Raising a lower bound with T1 and T2 operators, a few at a time: 8 electrons in 6 orbitals of oxirane with its C2–H6 and C2–H7 bonds stretched to 1.95 Å, with one electron removed

Oxirane (C₂H₄O, SMILES C1CO1, with its heavy atoms numbered from the left), with its C2–H6 and C2–H7 bonds stretched from 1.08 to 1.95 Å. We keep 8 electrons in 6 localized RHF/6-31G* orbitals, and freeze the other 16. Filled in the mean field: 1 = sp(O), 2 = p(O), 3 = σ′(H6–C2–H7), 4 = σ(H6–C2–H7). Empty: 5 = σ*(C2–H6), 6 = σ*(C2–H7).

Let a_p and b_p remove an up and a down electron from orbital p, and E_pq = a_p†a_q + b_p†b_q. Then H = Σ h_pq E_pq + ½ Σ (pq|rs) (E_pq E_rs − δ_qr E_ps) is defined by these rounded integrals, with h_pq = h_qp and (pq|rs) = (qp|rs) = (rs|pq). Any others are set to zero. That can drop small repulsion integrals, apart from their mean field, which we add to h. With that and the rounding, this H is only a model of the active space. Energies are in millihartree.
h11 = −3973, h22 = −3568, h33 = −2260, h44 = −2745, h55 = −2306, h66 = −2306, h14 = −5, h15 = 16, h16 = 16, h23 = 138, h25 = −144, h26 = 144, h35 = −273, h36 = 273, h45 = −258, h46 = −258, h56 = 137
(11|11) = 884, (11|22) = 698, (11|33) = 209, (11|44) = 238, (11|55) = 254, (11|66) = 254, (22|22) = 726, (22|33) = 234, (22|44) = 267, (22|55) = 283, (22|66) = 283, (33|33) = 358, (33|44) = 368, (33|55) = 367, (33|66) = 367, (44|44) = 486, (44|55) = 419, (44|66) = 419, (55|55) = 501, (55|66) = 323, (66|66) = 501
(12|12) = 102, (15|15) = 6, (16|16) = 6, (23|23) = 6, (25|25) = 21, (26|26) = 21, (34|34) = 93, (35|35) = 102, (36|36) = 102, (45|45) = 80, (46|46) = 80, (56|56) = 29
(11|14) = 5, (11|15) = −7, (11|16) = −7, (11|23) = −10, (11|25) = 81, (11|26) = −81, (11|35) = 39, (11|36) = −39, (11|45) = 27, (11|46) = 27, (11|56) = −38, (22|15) = −5, (22|16) = −5, (22|23) = −17, (22|25) = 74, (22|26) = −74, (22|35) = 48, (22|36) = −48, (22|45) = 32, (22|46) = 32, (22|56) = −46, (33|25) = −21, (33|26) = 21, (33|45) = 6, (33|46) = 6, (44|23) = −14, (44|25) = −25, (44|26) = 25, (44|35) = 54, (44|36) = −54, (44|45) = 80, (44|46) = 80, (44|56) = −16, (55|12) = −6, (55|14) = −5, (55|23) = −9, (55|25) = −33, (55|26) = 10, (55|34) = 83, (55|35) = −25, (55|36) = −86, (55|45) = 38, (55|46) = 39, (55|56) = −16, (66|12) = 6, (66|14) = −5, (66|23) = −9, (66|25) = −10, (66|26) = 33, (66|34) = −83, (66|35) = 86, (66|36) = 25, (66|45) = 39, (66|46) = 38, (66|56) = −16
(12|15) = 21, (12|16) = −21, (12|34) = −8, (23|35) = −15, (23|36) = 15, (23|45) = −12, (23|46) = −12, (23|56) = 11, (24|35) = −6, (24|36) = −6, (24|45) = −6, (24|46) = 6, (25|26) = −17, (25|34) = −11, (25|35) = 5, (25|36) = 11, (26|34) = −11, (26|35) = 11, (26|36) = 5, (34|35) = −49, (34|36) = −49, (34|45) = 9, (34|46) = −9, (35|45) = 62, (35|46) = 21, (35|56) = −33, (36|45) = −21, (36|46) = −62, (36|56) = 33, (45|46) = 28, (45|56) = −18, (46|56) = −18

Here we take one electron away, and keep the same orbitals and geometry.

E₀ is the lowest energy of this finite-basis H for 7 electrons with total spin 1/2. ⟨H⟩ is linear in the moments γ_pq = ⟨E_pq⟩ and Γ(pq|rs) = ⟨E_pq E_rs⟩ − δ_qr γ_ps, the spin-free one- and two-electron reduced density matrices (RDMs). As H is real, we can take the state to be real, with γ_pq = γ_qp and Γ(pq|rs) = Γ(rs|pq) = Γ(qp|sr). Minimizing ⟨H⟩ over all values of the moments that meet a chosen set of necessary conditions is a semidefinite program, and gives a lower bound (the variational 2-RDM method, or bootstrap).

Our operators are the excitations E_pq, the triplet excitations M_pq = √6 b_p†a_q, the singlet pairs S_pq = b_q a_p + b_p a_q, the triplet pairs T_pq = √6 a_q a_p, the hole pairs S† and T†, and c_p = √2 a_p and c†. The square roots only clear fractions. Averaging a state over all directions of its spin leaves γ and Γ unchanged, so we always do so, for trial states too. Then γ and Γ determine the averages of our operators' products, through ⟨a_p†a_q⟩ = γ_pq/2, ⟨a_p†b_r†b_s a_q⟩ = [2Γ(pq|rs) + Γ(ps|rq)]/6 and ⟨a_p†a_r†a_s a_q⟩ = [Γ(pq|rs) − Γ(ps|rq)]/6, and the same with a and b exchanged.

The N-representability conditions that we impose are:
- Sum rules, two for the number of electrons and one for the total spin: Σ γ_pp = 7, Σ_r Γ(pq|rr) = 6γ_pq and Σ Γ(pq|qp) = −12.
- The square O†O has ⟨O†O⟩ ≥ 0 for every real combination O of the operators in a chosen basis, so that their moment matrix ⟨A†B⟩ is positive semidefinite. It has a block for each type of operator, and the constant 1 counts as type E. Complete blocks give the P (S, T), Q (S†, T†) and G (E, M) conditions.

For a cubic operator O, the three-body terms cancel in the anticommutator {O†, O} = O†O + OO†, which we take as its square. So ⟨{O†, O}⟩ ≥ 0 is one more condition on the same moments (Erdahl). Cubic operators in the basis get blocks of their own, with entries ⟨{A†, B}⟩. The blocks Ec and Ma hold the products E_pq c_r (spin 1/2) and M_pq a_r (spin 3/2), and if complete they give the T2 condition. Sc and Ta hold S_pq c_r (spin 1/2) and T_pq a_r (spin 3/2), and give T1. Not all are independent, as S_pq c_r + S_qr c_p + S_rp c_q = 0.

This H is small enough to diagonalize, so we do that first. To make a trial state, we take the main kets of the exact lowest state, and optimize and round their amplitudes. This trial state, which we don't normalize, gives an upper bound. In its kets, pq creates the singlet pair a_p†b_q† + a_q†b_p†, pp creates a_p†b_p†, and a lone p creates a_p†.
ψ = 500|11 22 44 3⟩ + 225|11 33 44 2⟩ − 46|11 22 55 3⟩ − 46|11 22 66 3⟩ − 39|11 22 35 4⟩ − 39|11 22 36 4⟩ − 38|11 22 44 5⟩ + 38|11 22 44 6⟩ − 37|11 25 44 3⟩ + 37|11 26 44 3⟩ + 33|11 22 55 4⟩ − 33|11 22 66 4⟩ + 26|11 24 33 5⟩ + 26|11 24 33 6⟩ − 26|11 44 66 2⟩ − 25|11 44 55 2⟩ + 23|11 34 55 2⟩ − 23|11 34 66 2⟩ − 22|11 33 55 2⟩ − 22|11 33 66 2⟩ − 21|11 22 56 3⟩ + 18|11 22 34 5⟩ + 18|11 22 34 6⟩ + 15|11 33 44 5⟩ − 14|11 33 44 6⟩ + 13|11 44 56 3⟩ − 11|11 44 55 3⟩ − 11|11 44 66 3⟩ + 10|11 33 45 2⟩ + 10|11 33 46 2⟩ − 10|11 33 56 2⟩ + 10|11 55 66 2⟩ − 8|11 22 33 6⟩ − 8|11 22 46 5⟩ + 8|11 25 66 3⟩ − 8|11 26 55 3⟩ + 8|11 44 56 2⟩ + 7|11 22 33 5⟩ + 7|11 22 45 6⟩ − 6|11 24 55 6⟩ − 5|11 24 66 5⟩ − 4|11 24 36 5⟩ − 4|11 34 55 6⟩ + 4|11 55 66 3⟩ + 3|11 24 35 6⟩ − 3|11 25 34 6⟩ − 3|11 34 66 5⟩ − 3|11 35 44 2⟩ + 3|11 36 44 2⟩ − 3|11 46 55 2⟩ + 2|11 33 45 6⟩ + 2|11 33 55 6⟩ − 2|11 33 66 5⟩ − 2|11 45 66 2⟩ + 2|22 33 44 5⟩ − 2|22 33 44 6⟩
Its energy is U ≈ −14692.185, and its correlation energy, counted from the determinant of its most occupied natural orbitals, is 59. The orbitals hold 2.00, 1.81, 1.14, 1.91, 0.07 and 0.07 electrons. By the gap we mean U minus the lower bound, and by a gain or loss a rise or fall of the lower bound. We also use E₀ to judge our progress and decide when to stop.

We start with every linear and quadratic operator in the basis. The bound is then −14704.70.

At each step we look for single operators or small groups that would rule out the current minimizer, and shortlist them, mainly by cheap estimates that use ψ. We try each candidate by solving again, and keep the one that raises the bound most per operator. Those that we show or work through are picked afterwards: the winner, and a sample that favours large gains and violations. Choices are made before rounding, and ties or very near ties are broken arbitrarily. Gains, losses and computed bounds follow from the rounded gaps, so a very small gain or loss shows as zero. Moments, matrix entries, weights and other diagnostics are each rounded from unrounded values, so they can disagree in the last digits, or show as zero when small. Numbers are computed in floating point unless they are called proved. Proved bounds are rounded outwards, and the windows between them come from the printed numbers, as do percentages. By the minimizer we mean the optimal moments, taken near their analytic centre if they aren't unique.

The dual solution is a certificate: it writes ⟨H⟩ as the bound plus nonnegative terms, such as weighted squares. A term's slack is its value in ψ, so the slacks add up to the gap and show where the bound, or ψ, falls short. In a tight certificate, an operator's square can therefore have a large weight only if the operator nearly annihilates ψ. A certificate's split into squares isn't unique, so squares that we quote in different places can come from different splits.

Step 1. The gap is 12.51. We try 28 candidates, and show 6.
Slack in each block or other part of the certificate, leaving out any that rounds to zero: E 5.4, M 3.3, S 2.0, S† 1.8.
Terms with most slack, taking at most one from each block: the square of E45 + 0.96 E46 − 0.82 E36 − 0.86 + … with weight 43 has 1.9; the square of M46 − 0.99 M45 − 0.7 M42 + 0.66 M55 + … with weight 11 has 1.8.
The off-diagonal moments that lower the minimizer's energy most, relative to ψ, are γ35 = −0.035 (−0.044 in ψ; coefficient −546 in ⟨H⟩, counting every term with this moment), γ36 = 0.035 (0.043 in ψ; coefficient 546 in ⟨H⟩) and Γ(46|46) = −0.22 (−0.17 in ψ; coefficient 80 in ⟨H⟩).
Gains from some candidates: E24c4, E24c5, E25c4 and E26c4 → 0.12; M34a5, M34a6, M44a6 and M55a6 → 0.26; S22c3, S22c5, S22c6 and S33c2 → 0.63; S22c3 and S33c2 → 0.10; S26c4 and S56c4 → 0.16; T34a5 and T34a6 → 0.07.
A larger group can help where its members can't. So when progress is slow, we may also add many of a block's operators at once, and repeatedly drop those that the certificate needs least. Of the groups along the way that are small enough for one step (never over 14) and keep over 15% of the gain that the pruning starts with, we take the one that gains most per operator. Blocks that are hardly violated or lack fewer than four operators are left out. A dash means that the operators added gain too little to be worth pruning, or that pruning left no such group. In blocks Ec, Ma and Sc the pruning starts from only 64 of the missing operators.
block | lowest eigenvalue if complete | missing operators | gain from all | group left by pruning | its gain | per operator
Ec | −0.10 | 216 | 10.61 | – | – | –
Ma | −0.073 | 90 | 5.36 | – | – | –
Sc | −0.10 | 90 | 9.88 | S33c5, S33c6, S34c5, S34c6, S44c2, S44c3, S45c6, S55c2, S55c3, S55c4, S56c4, S66c2, S66c3, S66c4 | 2.51 | 0.18
Ta | −0.024 | 20 | 0.85 | T23a5, T23a6, T24a5, T24a6, T25a6, T34a5, T34a6, T35a6, T45a6 | 0.84 | 0.093
We keep S33c5, S33c6, S34c5, S34c6, S44c2, S44c3, S45c6, S55c2, S55c3, S55c4, S56c4, S66c2, S66c3 and S66c4.

If a square averages to −v at the minimizer, forcing it up to zero should raise the bound by about kv²/2, where k is its stiffness. A new operator often gains more than that, since it allows other squares too. One extra solve gives the stiffness of every square: 1/k = gᵀ(∇²Φ)⁻¹g, where g is the gradient of that average with respect to the independent moments, and Φ = −μ Σ log det is the interior-point solver's barrier, summed over the blocks and scalar inequalities, at the central path's point with μ = gap/200.

Step 2. The gap is 10.00. We try 31 candidates, and show 10.
The minimizer has γ33 = 1.165 (1.141 in ψ). For A = T34a5, B = T34a6 and C = T45a6,
⟨{A†, A}⟩ = 6 − 3γ33 − 3γ44 − 3γ55 + Γ(33|44) + Γ(33|55) − Γ(34|43) − Γ(35|53) + Γ(44|55) − Γ(45|54) = 0.03
⟨{A†, B}⟩ = −3γ56 + Γ(33|56) − Γ(35|63) + Γ(44|56) − Γ(45|64) = −0.058, ⟨{B†, B}⟩ = 6 − 3γ33 − 3γ44 − 3γ66 + Γ(33|44) + Γ(33|66) − Γ(34|43) − Γ(36|63) + Γ(44|66) − Γ(46|64) = 0.03
⟨{A†, C}⟩ = −3γ36 − Γ(34|46) − Γ(35|56) + Γ(36|44) + Γ(36|55) = −0.02, ⟨{B†, C}⟩ = 3γ35 + Γ(34|45) − Γ(35|44) − Γ(35|66) + Γ(36|65) = −0.02, ⟨{C†, C}⟩ = 6 − 3γ44 − 3γ55 − 3γ66 + Γ(44|55) + Γ(44|66) − Γ(45|54) − Γ(46|64) + Γ(55|66) − Γ(56|65) = 0.04
So O = A + B + 0.5C has ⟨{O†, O}⟩ = −0.086, against 0.041 in ψ.
Adding T34a5, T34a6 and T45a6 would give the enlarged matrix the lowest eigenvalue −0.035, whose eigenvector's square has stiffness 460, which suggests a gain of 0.28. They gain 0.35, though none of them helps alone.
Other candidates:
add | lowest eigenvector of the enlarged matrix | eigenvalue −v | eigenvector's square in ψ | k | kv²/2 | gain
S22c4 | 0.8 S56c4 − 0.4 S45c6 + 0.3 S55c4 − 0.04 S22c4 + … | −0.0089 | 0.024 | 1800 | 0.07 | 0.10
S22c5 | 0.5 S34c5 − 0.4 S55c2 + 0.3 S33c5 + 0.2 S22c5 + … | −0.0033 | 0.016 | 3400 | 0.02 | 0.07
S26c3 | 0.6 S26c3 − 0.5 S56c4 + 0.4 S66c2 − 0.3 S33c5 + … | −0.015 | 0.023 | 1200 | 0.14 | 0.27
S26c4 | 0.7 S56c4 − 0.5 S26c4 − 0.4 S45c6 + 0.2 S66c4 + … | −0.019 | 0.027 | 640 | 0.12 | 0.16
S33c2 | 0.4 S55c2 + 0.4 S66c2 + 0.3 S66c4 + 0.2 S33c2 + … | −0.019 | 0.011 | 2300 | 0.42 | 0.72
S35c4 | 0.8 S45c6 − 0.5 S35c4 − 0.2 S55c4 + 0.1 S33c5 + … | −0.0093 | 0.026 | 1600 | 0.07 | 0.17
S35c4, S44c5, S56c3 | 0.5 S34c5 − 0.5 S35c4 + 0.4 S44c5 + 0.3 S34c6 + … | −0.042 | 0.014 | 910 | 0.80 | 1.04
S44c5 | 0.8 S34c5 + 0.4 S44c5 + 0.4 S33c5 + 0.2 S34c6 + … | −0.023 | 0.013 | 1400 | 0.37 | 0.47
S44c6 | 0.8 S34c6 − 0.4 S44c6 − 0.4 S33c6 + 0.2 S34c5 + … | −0.023 | 0.013 | 1300 | 0.34 | 0.47
We keep S33c2, which takes three electrons from p(O) and σ′(H6–C2–H7).

Step 3. The gap is 9.28. We try 33 candidates, and show 8.
Terms with most slack: the square of E36 − 0.93 E35 − 0.86 E45 − 0.8 E46 + … with weight 41 has 1.2; the square of M46 + 0.97 M45 − 0.9 M36 + 0.9 M35 + … with weight 6.9 has 0.8; the square of S35 + 0.99 S36 + 0.84 S45 − 0.83 S46 + … with weight 31 has 0.7.
Off the diagonal, the energy is lowered most by Γ(36|46) = 0.114 (0.083 in ψ; coefficient −124 in ⟨H⟩), Γ(35|45) = −0.114 (−0.084 in ψ; coefficient 124 in ⟨H⟩), Γ(46|46) = −0.206 (−0.172 in ψ; coefficient 80 in ⟨H⟩) and Γ(45|45) = −0.206 (−0.172 in ψ; coefficient 80 in ⟨H⟩).
The minimizer has γ55 = 0.083 (0.073 in ψ) and γ66 = 0.083 (0.073 in ψ). For A = S45c6, B = S46c3, C = S55c4 and D = S33c6,
⟨{A†, A}⟩ = 4 − 2γ44 − 2γ55 − 2γ66 + 2Γ(44|55) + Γ(44|66) + 2Γ(45|54) + Γ(55|66) = 0.0190
⟨{A†, B}⟩ = γ35 − Γ(34|45) − Γ(35|44) + Γ(36|65) = −0.0108, ⟨{B†, B}⟩ = 4 − 2γ33 − 2γ44 − 2γ66 + Γ(33|44) + Γ(33|66) + 2Γ(44|66) + 2Γ(46|64) = 0.047
⟨{A†, C}⟩ = 2γ56 + 2Γ(45|64) − 2Γ(55|56) = 0.0584, ⟨{B†, C}⟩ = −2Γ(35|65) = 0.022, ⟨{C†, C}⟩ = 8 − 4γ44 − 8γ55 + 4Γ(44|55) + 4Γ(55|55) = 0.203
⟨{A†, D}⟩ = 4Γ(34|35) = −0.001, ⟨{B†, D}⟩ = 2γ34 − 2Γ(33|34) − 2Γ(34|66) − 2Γ(36|64) = −0.053, ⟨{C†, D}⟩ = 0, ⟨{D†, D}⟩ = 8 − 8γ33 − 4γ66 + 4Γ(33|33) + 4Γ(33|66) = 0.17
So O = A + 0.5B − 0.3C + 0.2D has ⟨{O†, O}⟩ = −0.0076, against 0.026 in ψ.
Adding S46c3 would give eigenvalue −0.0090 and stiffness 2200, so we expect 0.09. It gains 0.15.
Other candidates:
add | eigenvector | −v | in ψ | k | kv²/2 | gain
S25c3, S35c4, S44c5 | 0.5 S34c5 − 0.5 S25c3 + 0.4 S44c5 + 0.4 S33c5 + … | −0.045 | 0.013 | 1000 | 1.0 | 1.24
S26c3 | 0.7 S26c3 + 0.4 S34c6 − 0.3 S56c4 − 0.3 S55c2 + … | −0.020 | 0.020 | 1200 | 0.24 | 0.37
S36c4, S44c6, S56c2 | 0.6 S34c6 − 0.5 S36c4 − 0.4 S44c6 − 0.3 S33c6 + … | −0.041 | 0.015 | 830 | 0.70 | 0.93
S44c5 | 0.8 S34c5 + 0.4 S33c5 + 0.4 S44c5 + 0.2 S34c6 + … | −0.025 | 0.014 | 1200 | 0.38 | 0.46
S44c6 | 0.8 S34c6 − 0.4 S33c6 − 0.4 S44c6 + 0.2 S34c5 + … | −0.025 | 0.014 | 1200 | 0.38 | 0.46
T34a5, T34a6 | 0.7 T34a5 + 0.7 T34a6 | −0.019 | 0.024 | 390 | 0.07 | 0.09
T34a5, T34a6, T45a6 | 0.7 T34a5 + 0.7 T34a6 + 0.3 T45a6 | −0.029 | 0.018 | 430 | 0.18 | 0.22
We keep S44c5, which takes three electrons from σ(H6–C2–H7) and σ*(C2–H6). Since S44c5 takes an electron from the nearly empty σ*(C2–H6), and its adjoint puts an electron into the nearly full σ(H6–C2–H7), both nearly annihilate ψ, and its square averages to only 0.15 there. The new certificate has S44c5 in the square of S34c5 + 0.57 S33c5 + 0.56 S34c6 + 0.42 S44c5 + …, with weight 19, and its cross terms with S44c5 supply 32 of the coefficient 166 of Γ(34|55) in ⟨H⟩.

Step 4. The gap is 8.82. We try 32 candidates, and show 9.
Slack by part: E 3.1, M 1.6, S 1.9, S† 1.0, Sc 1.2.
The minimizer has γ55 = 0.084 (0.073 in ψ) and γ66 = 0.081 (0.073 in ψ). For A = S45c6, B = S36c4, C = S34c6 and D = S55c4,
⟨{A†, A}⟩ = 4 − 2γ44 − 2γ55 − 2γ66 + 2Γ(44|55) + Γ(44|66) + 2Γ(45|54) + Γ(55|66) = 0.0182
⟨{A†, B}⟩ = γ35 − Γ(34|45) − Γ(35|44) − Γ(35|66) − Γ(36|65) = 0.0010, ⟨{B†, B}⟩ = 4 − 2γ33 − 2γ44 − 2γ66 + Γ(33|44) + 2Γ(33|66) + 2Γ(36|63) + Γ(44|66) = 0.091
⟨{A†, C}⟩ = −2γ35 + 2Γ(34|45) + 2Γ(35|44) + Γ(35|66) = 0.0098, ⟨{B†, C}⟩ = −2 + γ33 + γ44 + γ66 − Γ(33|44) − Γ(33|66) − Γ(34|43) − Γ(36|63) + Γ(46|64) = −0.079, ⟨{C†, C}⟩ = 4 − 2γ33 − 2γ44 − 2γ66 + 2Γ(33|44) + Γ(33|66) + 2Γ(34|43) + Γ(44|66) = 0.119
⟨{A†, D}⟩ = 2γ56 + 2Γ(45|64) − 2Γ(55|56) = 0.0575, ⟨{B†, D}⟩ = 4Γ(35|65) = −0.047, ⟨{C†, D}⟩ = −2Γ(35|65) = 0.023, ⟨{D†, D}⟩ = 8 − 4γ44 − 8γ55 + 4Γ(44|55) + 4Γ(55|55) = 0.200
So O = A − 0.4B − 0.3C − 0.3D has ⟨{O†, O}⟩ = −0.0058, against 0.029 in ψ.
Adding S36c4 would give eigenvalue −0.011 and stiffness 1700, so we expect 0.10. It gains 0.22.
Other candidates:
add | eigenvector | −v | in ψ | k | kv²/2 | gain
S23c5 | 0.5 S23c5 + 0.5 S34c5 + 0.5 S44c5 + 0.3 S34c6 + … | −0.014 | 0.018 | 780 | 0.08 | 0.12
S24c6 | 0.6 S45c6 − 0.5 S24c6 − 0.4 S56c4 − 0.3 S34c5 + … | −0.023 | 0.036 | 650 | 0.17 | 0.29
S25c3 | 0.7 S25c3 − 0.4 S34c5 − 0.3 S56c4 − 0.3 S55c2 + … | −0.027 | 0.019 | 970 | 0.35 | 0.49
S36c2 | 0.6 S34c6 − 0.4 S36c2 − 0.4 S33c6 − 0.3 S56c4 + … | −0.0093 | 0.015 | 1500 | 0.06 | 0.11
S45c3 | 0.7 S45c6 + 0.4 S45c3 + 0.3 S34c5 − 0.3 S55c4 + … | −0.0077 | 0.022 | 2600 | 0.08 | 0.16
S46c3 | 0.6 S45c6 + 0.5 S46c3 − 0.4 S55c4 − 0.2 S34c5 + … | −0.012 | 0.023 | 1900 | 0.14 | 0.22
S55c6 | 0.8 S34c6 − 0.4 S33c6 + 0.3 S45c6 + 0.04 S55c6 + … | −0.0081 | 0.021 | 1600 | 0.05 | 0.10
T34a5, T34a6, T45a6 | 0.7 T34a6 + 0.6 T34a5 + 0.4 T45a6 | −0.025 | 0.019 | 460 | 0.14 | 0.18
We keep S25c3, which takes three electrons from p(O), σ′(H6–C2–H7) and σ*(C2–H6). The new certificate has S25c3 in the square of S25c3 − 0.9 S34c5 − 0.63 S56c4 − 0.45 S33c5 + …, with weight 11, and its cross terms with S25c3 supply −14 of the coefficient −22 of Γ(26|34) in ⟨H⟩.

Step 5. The gap is 8.33. We try 32 candidates, and show 10.
The minimizer has Γ(22|22) = 1.56 (1.62 in ψ). For A = S22c5, B = S22c6 and C = S22c3,
⟨{A†, A}⟩ = 8 − 8γ22 − 4γ55 + 4Γ(22|22) + 4Γ(22|55) = 0.161
⟨{A†, B}⟩ = −4γ56 + 4Γ(22|56) = 0.125, ⟨{B†, B}⟩ = 8 − 8γ22 − 4γ66 + 4Γ(22|22) + 4Γ(22|66) = 0.155
⟨{A†, C}⟩ = −4γ35 + 4Γ(22|35) = −0.274, ⟨{B†, C}⟩ = −4γ36 + 4Γ(22|36) = 0.255, ⟨{C†, C}⟩ = 8 − 8γ22 − 4γ33 + 4Γ(22|22) + 4Γ(22|33) = 3.06
So O = A − B + 0.2C has ⟨{O†, O}⟩ = −0.023, against 0.090 in ψ.
Adding S22c3, S22c5 and S22c6 would give eigenvalue −0.046 and stiffness 570, so we expect 0.60. They gain 0.67, and separately they gain 0.29, 0.04 and 0.01.
Other candidates:
add | eigenvector | −v | in ψ | k | kv²/2 | gain
S22c3 | 0.5 S33c2 + 0.5 S55c2 − 0.3 S25c3 − 0.2 S22c3 + … | −0.022 | 0.020 | 700 | 0.17 | 0.29
S22c3, S22c5, S22c6, S44c6 | 0.5 S22c6 − 0.5 S22c5 + 0.3 S33c2 − 0.2 S22c3 + … | −0.051 | 0.021 | 590 | 0.77 | 1.12
S24c6 | 0.6 S45c6 − 0.6 S24c6 − 0.3 S34c6 − 0.2 S34c5 + … | −0.022 | 0.033 | 560 | 0.14 | 0.21
S26c4, S35c4, S36c4, S56c3 | 0.6 S35c4 + 0.4 S36c4 + 0.3 S26c4 − 0.3 S34c5 + … | −0.050 | 0.018 | 700 | 0.88 | 1.40
S33c4 | 0.6 S34c6 − 0.5 S33c6 − 0.4 S56c4 − 0.09 S33c4 + … | −0.0055 | 0.014 | 2800 | 0.04 | 0.07
S35c4 | 0.6 S35c4 − 0.4 S45c6 + 0.4 S25c3 − 0.3 S44c5 + … | −0.015 | 0.021 | 1400 | 0.16 | 0.29
S45c3 | 0.5 S45c3 + 0.4 S45c6 + 0.4 S34c5 − 0.4 S25c3 + … | −0.011 | 0.016 | 2800 | 0.17 | 0.29
S56c3 | 0.6 S34c6 + 0.5 S34c5 + 0.3 S25c3 + 0.09 S56c3 + … | −0.0081 | 0.012 | 1900 | 0.06 | 0.10
T34a5, T34a6 | 0.7 T34a6 + 0.7 T34a5 | −0.0022 | 0.024 | 390 | <0.01 | 0.00
We keep S26c4, S35c4, S36c4 and S56c3.

Step 6. The gap is 6.93. We try 31 candidates, and show 6.
Off the diagonal, the energy is lowered most by Γ(36|46) = 0.104 (0.083 in ψ; coefficient −124 in ⟨H⟩), γ35 = −0.039 (−0.044 in ψ; coefficient −546 in ⟨H⟩), γ45 = 0.032 (0.028 in ψ; coefficient −516 in ⟨H⟩) and Γ(35|45) = −0.102 (−0.084 in ψ; coefficient 124 in ⟨H⟩).
add | eigenvector | −v | in ψ | k | kv²/2 | gain
S23c5 | 0.6 S25c3 − 0.5 S23c5 − 0.4 S26c4 − 0.3 S33c6 + … | −0.0094 | 0.024 | 720 | 0.03 | 0.06
S24c6 | 0.5 S45c6 − 0.5 S24c6 − 0.4 S25c3 − 0.3 S34c6 + … | −0.0094 | 0.021 | 1700 | 0.08 | 0.14
S33c4 | 0.4 S33c5 + 0.4 S36c4 + 0.4 S33c6 + 0.1 S33c4 + … | −0.011 | 0.014 | 2200 | 0.13 | 0.25
S34c2 | 0.6 S56c4 − 0.4 S26c4 + 0.3 S55c2 + 0.1 S34c2 + … | −0.0044 | 0.015 | 2400 | 0.02 | 0.05
S44c6 | 0.6 S34c6 − 0.4 S36c4 − 0.4 S44c6 − 0.3 S33c6 + … | −0.022 | 0.013 | 1400 | 0.34 | 0.48
S45c2 | 0.5 S45c2 − 0.5 S25c3 + 0.3 S45c6 − 0.3 S34c6 + … | −0.015 | 0.015 | 2400 | 0.27 | 0.35
We keep S44c6, which takes three electrons from σ(H6–C2–H7) and σ*(C2–H7). Since S44c6 takes an electron from the nearly empty σ*(C2–H7), and its adjoint puts an electron into the nearly full σ(H6–C2–H7), both nearly annihilate ψ, and its square averages to only 0.15 there. The new certificate has S44c6 in the square of S34c6 − 0.75 S36c4 − 0.55 S35c4 − 0.54 S44c6 + …, with weight 14, and its cross terms with S44c6 supply −52 of the coefficient −166 of Γ(34|66) in ⟨H⟩.

Step 7. The gap is 6.45. We try 32 candidates, and show 8.
Terms with most slack: the square of E46 − 0.92 E36 + 0.89 E45 + 0.88 E35 + … with weight 42 has 0.9; the square of S45c6 − 0.67 S36c4 + 0.58 S25c3 + 0.5 S34c6 + … with weight 18 has 0.6; the square of S45 − 0.81 S46 + 0.44 S35 + 0.25 S36 + … with weight 28 has 0.6.
The minimizer has Γ(22|22) = 1.57 (1.62 in ψ). For A = S22c5, B = S22c6, C = S33c2 and D = S22c3,
⟨{A†, A}⟩ = 8 − 8γ22 − 4γ55 + 4Γ(22|22) + 4Γ(22|55) = 0.162
⟨{A†, B}⟩ = −4γ56 + 4Γ(22|56) = 0.1145, ⟨{B†, B}⟩ = 8 − 8γ22 − 4γ66 + 4Γ(22|22) + 4Γ(22|66) = 0.163
⟨{A†, C}⟩ = −4Γ(23|53) = −0.123, ⟨{B†, C}⟩ = −4Γ(23|63) = 0.108, ⟨{C†, C}⟩ = 8 − 4γ22 − 8γ33 + 4Γ(22|33) + 4Γ(33|33) = 0.742
⟨{A†, D}⟩ = −4γ35 + 4Γ(22|35) = −0.290, ⟨{B†, D}⟩ = −4γ36 + 4Γ(22|36) = 0.266, ⟨{C†, D}⟩ = 4γ23 − 4Γ(22|23) − 4Γ(23|33) = 1.476, ⟨{D†, D}⟩ = 8 − 8γ22 − 4γ33 + 4Γ(22|22) + 4Γ(22|33) = 3.099
So O = A − B − 0.6C + 0.5D has ⟨{O†, O}⟩ = −0.027, against 0.11 in ψ.
Adding S22c3, S22c5 and S22c6 would give eigenvalue −0.039 and stiffness 460, so we expect 0.35. They gain 0.63, and separately they gain 0.10, 0.02 and 0.03.
Other candidates:
add | eigenvector | −v | in ψ | k | kv²/2 | gain
S23c6 | 0.5 S34c6 − 0.4 S23c6 − 0.4 S44c6 + 0.3 S56c4 + … | −0.0067 | 0.012 | 1600 | 0.04 | 0.13
S24c3, S45c2, S46c2 | 0.6 S45c2 − 0.5 S36c4 − 0.5 S46c2 + 0.3 S35c4 + … | −0.020 | 0.010 | 1800 | 0.36 | 0.77
S24c6 | 0.6 S45c6 − 0.6 S24c6 − 0.3 S25c3 − 0.3 S34c5 + … | −0.0074 | 0.020 | 1400 | 0.04 | 0.11
S25c4 | 0.6 S36c4 + 0.5 S25c4 + 0.4 S56c4 + 0.2 S25c3 + … | −0.012 | 0.013 | 2100 | 0.15 | 0.28
S25c6 | 0.5 S56c4 − 0.4 S35c4 − 0.4 S26c4 − 0.2 S25c6 + … | −0.0039 | 0.013 | 4000 | 0.03 | 0.07
S26c3 | 0.6 S26c3 + 0.4 S34c6 − 0.4 S36c4 − 0.3 S44c6 + … | −0.010 | 0.010 | 1800 | 0.09 | 0.19
S33c4 | 0.5 S36c4 + 0.4 S33c5 + 0.4 S33c6 + 0.1 S33c4 + … | −0.013 | 0.013 | 2400 | 0.20 | 0.34
We keep S33c4, which takes three electrons from σ′(H6–C2–H7) and σ(H6–C2–H7).

Step 8. The gap is 6.11. We try 32 candidates, and show 6.
Gains from some candidates: M52a3, M52a5, M52a6, M62a5 and M62a6 → 0.01; S22c3, S22c5, S22c6, S55c6 and S66c5 → 1.36; S22c3 and S26c3 → 0.52; S25c4 → 0.26; S35c6 → 0.11; T23a5, T24a5, T34a5, T34a6 and T45a6 → 0.01.
We again add many operators at once and prune them. In blocks Ec, Ma and Sc the pruning starts from only 64 of the missing operators.
block | lowest eigenvalue if complete | missing operators | gain from all | group left by pruning | its gain | per operator
Ec | −0.052 | 216 | 4.23 | – | – | –
Ma | −0.041 | 90 | 1.24 | M42a4, M43a4, M45a6, M52a5, M52a6, M53a5, M53a6, M54a5, M54a6, M55a6, M62a5, M62a6, M63a6, M64a6 | 0.24 | 0.017
Sc | −0.062 | 67 | 3.48 | S22c3, S22c5, S22c6, S55c6, S66c5 | 1.36 | 0.27
Ta | −0.010 | 20 | 0.11 | – | – | –
We keep S22c3, S22c5, S22c6, S55c6 and S66c5.

Step 9. The gap is 4.75. We try 26 candidates, and show 8.
Terms with most slack: the square of E45 + 0.93 E46 − 0.73 E36 + 0.72 E35 + … with weight 51 has 0.7; the square of S44c5 − 0.99 S45c6 − 0.89 S44c6 + 0.7 S22c6 + … with weight 10 has 0.7; the square of S36 − 0.95 S55 + 0.79 S35 + 0.56 S66 + … with weight 36 has 0.24.
Off the diagonal, the energy is lowered most by γ35 = −0.037 (−0.044 in ψ; coefficient −546 in ⟨H⟩), γ23 = −0.372 (−0.364 in ψ; coefficient 276 in ⟨H⟩) and Γ(36|46) = 0.100 (0.083 in ψ; coefficient −124 in ⟨H⟩).
add | eigenvector | −v | in ψ | k | kv²/2 | gain
S22c4 | 0.6 S26c4 + 0.4 S36c4 − 0.3 S34c6 − 0.05 S22c4 + … | −0.0060 | 0.012 | 2100 | 0.04 | 0.09
S23c5 | 0.5 S44c5 + 0.5 S23c5 − 0.3 S56c4 + 0.2 S26c4 + … | −0.011 | 0.011 | 1100 | 0.07 | 0.14
S24c5 | 0.6 S24c5 + 0.4 S34c6 − 0.3 S44c5 − 0.3 S26c4 + … | −0.018 | 0.013 | 1000 | 0.16 | 0.26
S25c4 | 0.5 S36c4 + 0.5 S25c4 − 0.4 S34c6 + 0.3 S25c3 + … | −0.0079 | 0.0074 | 1900 | 0.06 | 0.15
S26c3 | 0.6 S26c3 − 0.4 S36c4 − 0.4 S44c6 + 0.2 S22c6 + … | −0.013 | 0.0084 | 2200 | 0.19 | 0.39
S36c2 | 0.5 S56c4 + 0.4 S36c2 + 0.4 S36c4 − 0.3 S66c2 + … | −0.0075 | 0.010 | 1500 | 0.04 | 0.12
S46c2 | 0.6 S46c2 + 0.4 S26c4 − 0.4 S44c6 + 0.2 S44c5 + … | −0.010 | 0.012 | 1800 | 0.09 | 0.19
S56c2 | 0.7 S56c2 − 0.4 S33c2 − 0.3 S56c3 − 0.3 S34c5 + … | −0.011 | 0.0079 | 1100 | 0.07 | 0.16
We keep S26c3, which takes three electrons from p(O), σ′(H6–C2–H7) and σ*(C2–H7). The new certificate has S26c3 in the square of S56c4 + 0.92 S44c6 − 0.91 S26c3 − 0.58 S22c6 + …, with weight 12, and its cross terms with S26c3 supply −25 of the coefficient −34 of Γ(22|23) in ⟨H⟩.

Step 10. The gap is 4.36. We try 30 candidates, and show 7.
Slack by part: E 1.21, M 0.20, S 0.46, S† 0.47, T† 0.01, Sc 2.01.
add | eigenvector | −v | in ψ | k | kv²/2 | gain
S22c4 | 0.5 S26c4 − 0.4 S26c3 − 0.3 S34c5 − 0.03 S22c4 + … | −0.0025 | 0.0077 | 6000 | 0.02 | 0.06
S24c5 | 0.6 S24c5 + 0.3 S34c6 − 0.3 S44c5 + 0.3 S44c6 + … | −0.015 | 0.014 | 1100 | 0.12 | 0.19
S24c6 | 0.6 S24c6 + 0.4 S44c6 − 0.4 S44c5 + 0.3 S22c5 + … | −0.012 | 0.016 | 1500 | 0.11 | 0.20
S35c2 | 0.5 S56c4 + 0.3 S35c2 + 0.3 S25c3 + 0.3 S33c5 + … | −0.0041 | 0.0091 | 4300 | 0.04 | 0.09
S36c5 | 0.6 S56c4 − 0.3 S34c5 + 0.3 S34c6 + 0.1 S36c5 + … | −0.0035 | 0.010 | 9600 | 0.06 | 0.13
S45c2 | 0.5 S45c2 + 0.4 S44c5 − 0.4 S36c4 − 0.4 S25c3 + … | −0.0088 | 0.011 | 3200 | 0.12 | 0.25
S46c2 | 0.5 S46c2 − 0.4 S44c6 + 0.4 S26c4 + 0.4 S44c5 + … | −0.0095 | 0.012 | 2700 | 0.12 | 0.20
We keep S45c2, which takes three electrons from p(O), σ(H6–C2–H7) and σ*(C2–H6).

In tables, O combines the new operators, and perhaps some already in the basis, so that its square has a negative average at the minimizer.

Steps 11 and 12, showing only what we keep:
step | gap | add | O | ⟨{O†, O}⟩ | in ψ | gain
11 | 4.11 | S23c4 | (no short one found with round coefficients and a sizeable violation) | – | – | 0.29
12 | 3.82 | S23c5, S24c5 | (no short one found with round coefficients and a sizeable violation) | – | – | 0.38

At step 5 we also tried adding many operators at once and pruning them, but got no better small group. With 33 operators added, the bound is −14695.63 and the gap is 3.44. We stop here to keep the program small.

To judge what completing one block would gain, we can add up kv²/2 over the negative eigenvectors that it would have at the last minimizer:
block | lowest eigenvalue | Σ kv²/2 | gain
Ec | −0.015 | 2.6 | 1.66
Ma | −0.0093 | 0.15 | 0.23
Sc | −0.018 | 0.47 | 0.81
Ta | −0.0014 | <0.01 | 0.00
Completing every cubic block would leave a gap of 1.681.

The sum-of-squares certificate for the conditions that we chose, rounded to rational numbers and verified in exact arithmetic, proves E₀ ≥ −14695.63. These are some of its main squares:
weight | operator | slack
36 | S56c4 + 0.44 S45c6 − 0.29 S23c5 + 0.27 S55c4 + … | 0.32
21 | S34c6 + 0.64 S34c5 − 0.59 S33c6 + 0.46 S24c5 + … | 0.28
20 | S35c4 − 0.49 S26c3 + 0.45 S25c3 − 0.43 S34c5 + … | 0.22
15 | S45c2 + 0.69 S26c4 + 0.64 S44c5 − 0.64 S25c3 + … | 0.31
12 | S45c6 − 0.55 S33c2 + 0.43 S44c6 − 0.41 S44c5 + … | 0.25
10 | S36c4 + 0.7 S33c5 + 0.53 S34c5 − 0.41 S66c2 + … | 0.16

With the trial state, we have proved −14695.63 ≤ E₀ ≤ −14692.18, a window of 3.45, or 5.8% of ψ's correlation energy. Our earlier diagonalization gave E₀ ≈ −14692.40, so the lower bound is off by 3.23 and the upper by 0.22.